A particle in a polyiamond of 31 triangles

·· ·· ·· ▼A ▲B ▼C ·· ··
▼D ▲E ▼F ▲G ▼H ▲I ▼J ▲K
▲L ·· ▲M ▼N ▲O ▼P ▲Q ▼R
▼S ▲T ▼U ▲V ▼W ▲X ▼Y ··
▲Z ▼a ▲b ▼c ▲d ▼e ·· ··

These equilateral triangles of side 1 are joined along their common edges. Bound the lowest eigenvalue λ₁ of the continuum −∇² with hard walls. How fast do the bounds converge?

Bounds are rounded outwards (lower ones down, upper ones up), and the tabulated levels μ are rounded down. Gaps and errors come from the printed numbers.

The area is 31√3/4, so Faber–Krahn gives λ₁ ≥ 1.353. Along the three lattice directions, chord lengths ℓ are at most (5, 4, 4) in G and H; (4, 4, 4) in I, W, X and Y; (5, 4, 3) in N, T and U. Each chord costs at least π²/ℓ², |∇ψ|² is 2/3 of the three squared derivatives' sum, and no triangle, listed or not, has a smaller Σ1/ℓ² than the first, so λ₁ ≥ (2π²/3)(1/25 + 1/16 + 1/16) ≥ 1.085.

Crouzeix–Raviart functions are linear on each triangle and match only at edge midpoints. Their lowest level μ obeys μu = 16u − 4s, where s sums u over the other edges of an edge's two triangles. By Collatz–Wielandt, the largest s/u for any positive u on the 36 inner edges bounds μ from below:

edge | u | s | s/u ≤
AB | 16 | 16 + 41 = 57 | 3.563
BC | 16 | 16 + 41 = 57 | 3.563
BH | 41 | 16 + 16 + 56 + 58 = 146 | 3.561
DE | 4 | 12 | 3.000
EF | 12 | 4 + 37 = 41 | 3.417
FG | 37 | 12 + 56 + 64 = 132 | 3.568
GH | 56 | 41 + 37 + 64 + 58 = 200 | 3.572
GN | 64 | 37 + 56 + 54 + 81 = 228 | 3.563
HI | 58 | 41 + 56 + 41 + 69 = 207 | 3.569
IJ | 41 | 58 + 69 + 16 = 143 | 3.488
IP | 69 | 58 + 41 + 84 + 63 = 246 | 3.566
JK | 16 | 41 + 14 = 55 | 3.438
KR | 14 | 16 + 33 = 49 | 3.500
LS | 7 | 24 | 3.429
MN | 54 | 64 + 46 + 81 = 191 | 3.538
MU | 46 | 54 + 46 + 63 = 163 | 3.544
NO | 81 | 64 + 54 + 84 + 87 = 289 | 3.568
OP | 84 | 69 + 81 + 87 + 63 = 300 | 3.572
OW | 87 | 81 + 84 + 77 + 68 = 310 | 3.564
PQ | 63 | 69 + 84 + 33 + 39 = 225 | 3.572
QR | 33 | 14 + 63 + 39 = 116 | 3.516
QY | 39 | 63 + 33 + 41 = 137 | 3.513
ST | 24 | 7 + 46 + 30 = 83 | 3.459
TU | 46 | 46 + 24 + 30 + 63 = 163 | 3.544
Ta | 30 | 24 + 46 + 15 + 21 = 106 | 3.534
UV | 63 | 46 + 46 + 77 + 56 = 225 | 3.572
VW | 77 | 87 + 63 + 56 + 68 = 274 | 3.559
Vc | 56 | 63 + 77 + 30 + 30 = 200 | 3.572
WX | 68 | 87 + 77 + 41 + 36 = 241 | 3.545
XY | 41 | 39 + 68 + 36 = 143 | 3.488
Xe | 36 | 68 + 41 + 19 = 128 | 3.556
Za | 15 | 30 + 21 = 51 | 3.400
ab | 21 | 30 + 15 + 30 = 75 | 3.572
bc | 30 | 56 + 21 + 30 = 107 | 3.567
cd | 30 | 56 + 30 + 19 = 105 | 3.500
de | 19 | 36 + 30 = 66 | 3.474

So μ ≥ 16 − 4×25/7 = 12/7, from GH, OP, PQ, UV, Vc and ab. Liu's bound 1/λ₁ ≤ 1/μ + (0.1893h)² allows for what such functions miss on triangles of side h. With h = 1 it gives λ₁ ≥ 1.615. From above, take a continuous piecewise linear ψ with these values on the lattice with h = 1/2, where dots lie on the wall:

             ·   ·   ·   ·   ·
               ·   1   1   ·
 ·   ·   ·   ·   ·   4   ·   ·   ·
   ·   0   1   4   8   9   7   4   ·
     ·   ·   ·  10  15  14  10   4   ·
   ·   ·   ·  10  17  19  14   7   ·
 ·   0   ·  10  17  20  17   9   ·
   ·   3   8  15  18  17  10   ·
     ·   5  10  13  13   9   ·
   ·   2   5   7   7   6   ·
 ·   ·   ·   ·   ·   ·   ·

With Σψ² = 4754 and Σψψ′ = 12444 over neighbouring pairs, λ₁ ≤ 32(14262 − 12444)/(14262 + 12444) ≤ 2.179. On finer meshes, the same two methods give:

h | edges | μ | lower | upper | gap/upper | time
1/2 | 165 | 1.9326 | 1.8997 | 2.1661 | 12% | 9 ms
1/4 | 702 | 1.990394 | 1.98156 | 2.07711 | 4.6% | 20 ms
1/8 | 2892 | 2.013037 | 2.01077 | 2.04700 | 1.8% | 40 ms
1/16 | 11736 | 2.022185 | 2.02161 | 2.03599 | 0.71% | 0.4 s (also bounding λ₂ to λ₅)

Given λ₂ ≥ 3.84 from the last mesh, Lehmann–Goerisch with 2645 quartic functions narrows this to 2.028733 ≤ λ₁ ≤ 2.028801.

Against λ₁ ≈ 2.02877, halving h divides the lower bound's error by 2.73, 2.62 and 2.51 in turn, and the upper bound's by 2.84, 2.65 and 2.52. The widest corners are 300°, where ψ grows as r^(3/5), so the factor should tend to 2^(6/5) = 2.30 rather than 4.